A band-filling lower bound for the Hubbard model on the square lattice with diagonal bonds at n = 1

Spin-½ electrons move on an infinite two-dimensional lattice. The bond vectors, in the lattice basis, are of two types:
  α (sides): (1,0), (0,1), with t = 1
  β (diagonals): (1,1), (1,−1), with t = 0.5
Each site has eight bonds.

  H = −Σ_bonds t T_ij + Σ_sites U d_i,

with T_ij = Σ_σ (c†_iσ c_jσ + h.c.), n_i = n_i↑ + n_i↓ and d_i = n_i↑ n_i↓. Here U = 2. There is n = 1 electron per site, and e is the ground-state energy per site. How well does Pauli's principle for the Hubbard operators bound e?

Bounds are rounded outwards (lower ones down, upper ones up). Gaps and percentages come from the printed numbers.

All sites are equivalent, so a ground state averaged over lattice symmetries and spin rotations has ⟨n_iσ⟩ = 1/2. Split c_σ into ξ_σ = c_σ(1 − n_−σ) and η_σ = c_σ n_−σ. Their mean anticommutators are 1/2 and 1/2, with no cross term. On a site Σ_σ η†η = 2d and ξ†η = 0, so for any μ and λ, H − μN is a quadratic form in (ξ, η). Each level ε of the hopping matrix gives it the block [[ε − μ, ε − λ], [ε − λ, ε − μ + 1]]. Since 0 ≤ A†A ≤ {A, A†} for any sum A of these operators, the matching block of occupations lies between 0 and diag(1/2, 1/2). Its least energy f is the sum of the negative eigenvalues of that diagonal matrix times the form's block. They solve E² − τE + D = 0, with τ the product's trace and D its determinant. With both spins,
  e ≥ μ + 2 avg f(ε),
where avg is the mean over the levels.

The band is ε = −2 cos k₁ − 2 cos k₂ − cos(k₁ + k₂) − cos(k₁ − k₂). Let w sum the products of t over the walks of j steps from the origin to each site. By j:
    1: 1 on (−1,0), (0,−1), (0,1), (1,0); 0.5 on (−1,−1), (−1,1), (1,−1), (1,1). Σw² = 5.
    2: 5 on (0,0); 2 on 8 sites; 1.5 on 4 sites; 1 on 8 sites; 0.25 on 4 sites. Σw² = 74.25.
    3: 13.5 on 4 sites; 12 on (0,0); 10.125 on 4 sites; 6 on 4 sites; 5.25 on 8 sites; 3 on 4 sites; 2.5 on 4 sites; 1.875 on 8 sites; 0.75 on 8 sites; 0.125 on 4 sites. Σw² = 1741.25.
    4: 74.25 on (0,0); 57 on 4 sites; 51 on 4 sites; 38.5 on 4 sites; 32 on 8 sites; 19 on 4 sites; 15 on 4 sites; 13 on 8 sites; 8 on 8 sites; 4.375 on 4 sites; 3.5 on 8 sites; 3 on 4 sites; 1.75 on 8 sites; 0.5 on 8 sites; 0.0625 on 4 sites. Σw² ≈ 47479.
The moment M_j = avg ε^j is (−1)^j w at the start, and M_2j = Σw². These and longer walks give M_1 = 0, M_2 = 5, M_3 = −12, M_4 = 74.25, M_5 = −330, M_6 = 1741.25, M_7 = −8925 and M_8 ≈ 47479. Numbers marked ≈ are rounded from exact fractions, which the later steps use.

A site's |t| add up to 6, so x = ε/6 lies in [−1, 1], and any polynomial p(x) ≤ f there gives a bound. It suffices that p ≤ 0, p ≤ τ and p² − τp + D ≥ 0, which exact root isolation confirms. The mean of x^j is M_j/6^j, shown rounded where it is long.
  μ = 0.5, λ = 0: τ = ε, D = −0.0625, p = −3.924x² + 3x − 0.601, and 0.5 + 2(−0.601 − 3.924 × 5/36) gives e ≥ −1.7920.
  μ = 1.4, λ = 0.9: τ = ε − 0.9, D = −0.0625, p = −3.805x⁴ − 7.069x³ − 4.207x² + 5.105x − 0.997, and 1.4 + 2(−0.997 − 4.207 × 5/36 − 7.069 × (−1/18) − 3.805 × 11/192) gives e ≥ −1.4132.
  μ = 1.4, λ = 0.9: τ = ε − 0.9, D = −0.0625, p = 4.887x⁶ + 6.943x⁵ − 2.907x⁴ − 8.689x³ − 4.455x² + 5.194x − 0.987, and 1.4 + 2(−0.987 − 4.455 × 5/36 − 8.689 × (−1/18) − 2.907 × 11/192 + 6.943 × (−0.042438) + 4.887 × 0.037321) gives e ≥ −1.4037.
For the last, with each entry rounded from its exact value:
ε | τ | D | roots | f | p
−6 | −6.900 | −0.063 | −6.909, 0.009 | −6.909 | −6.910
−4.5 | −5.400 | −0.063 | −5.412, 0.012 | −5.412 | −5.420
−3 | −3.900 | −0.063 | −3.916, 0.016 | −3.916 | −3.934
−1.5 | −2.400 | −0.063 | −2.426, 0.026 | −2.426 | −2.445
0 | −0.900 | −0.063 | −0.965, 0.065 | −0.965 | −0.987
1.5 | 0.600 | −0.063 | −0.091, 0.691 | −0.091 | −0.106
3 | 2.100 | −0.063 | −0.029, 2.129 | −0.029 | −0.478
4.5 | 3.600 | −0.063 | −0.017, 3.617 | −0.017 | −1.666
6 | 5.100 | −0.063 | −0.012, 5.112 | −0.012 | −0.014

Upper bounds come from trial states. Uncorrelated sites, filled at random so as to minimize just the on-site terms, have energy 0. A Hartree–Fock state with no appreciable local spins and about equal densities on all sites gives e ≤ −1.2202. Separate strips holding 3/4 of the bonds, in matrix-product states of bond dimension 50, give e ≤ −1.0428. A gap is the distance from a lower bound to −1.2202, relative to the energy 1.2202 gained over the uncorrelated sites.

Higher degrees use longer walks:
highest degree allowed | μ | λ | lower bound | gap | seconds
2 | 0.5 | 0 | −1.7920 | 47% | 0.2
4 | 1.4 | 0.9 | −1.4132 | 16% | 0.3
6 | 1.4 | 0.9 | −1.4037 | 15% | 0.3
8 | 1.32 | 0.84 | −1.3887 | 14% | 0.4
12 | 1.29 | 0.8 | −1.3628 | 12% | 0.6
16 | 1.35 | 0.85 | −1.3578 | 11% | 1
24 | 1.29 | 0.83 | −1.3557 | 11% | 1

Bounding the two parts of H separately gives −1.7325 for the free band (at degree 24) and 0 for the on-site term, a gap of 42%. The table's last row closes 74% of that. With λ = μ, so that no multiple of ξ†η = 0 is added to H − μ Σ c†c, degree 24 gives −1.5215 in place of −1.3557.

Anderson's bound instead spreads one cell of H − μN over equivalent terms of an operator h on the sites 00 01 02 10 11 12, numbered from 1, and takes its lowest level over all particle numbers. Sites are named by position, so 10 is the site at (1,0). The best weights, at μ = 2.64, round to
  h = −1.01(T_12 + T_23 + T_45 + T_56)/4 − 0.46(T_14 + T_36)/2 − 0.53 T_25 − (T_15 + T_24 + T_26 + T_35)/4 + 0.73(d_1 + d_3 + d_4 + d_6)/4 + 1.27(d_2 + d_5)/2 − 1.15(n_1 + n_3 + n_4 + n_6)/4 − 1.49(n_2 + n_5)/2.
With 0, 1, 2, … electrons the lowest levels are about 0.00, −1.70, −3.26, −3.76, −4.224, −4.234, −4.244, −4.232, −4.19, −4.06, −3.94, −3.70, −3.28. The proved minimum gives e ≥ −4.2440 + 2.64 = −1.6040. A separate certificate, not shown, has less rounded coefficients, and its own minimum over all particle numbers gives −1.6019.
Below, n varies, and new upper bounds are from mean-field states.
n | separate parts | degree 24 | cluster | upper bound
1/4 | −1.1487 | −1.1298 | −1.4754 | −1.1122
1/2 | −1.7153 | −1.6261 | −2.1080 | −1.5817
3/4 | −1.8661 | −1.6554 | −2.0973 | −1.5740
1 | −1.7325 | −1.3557 | −1.6019 | −1.2202
The cluster never beats the degree-24 bound here.

Result: −1.3557 ≤ e ≤ −1.2202, a gap of 11%. The lower bound comes from band filling at degree 24, by a separate certificate that is not shown.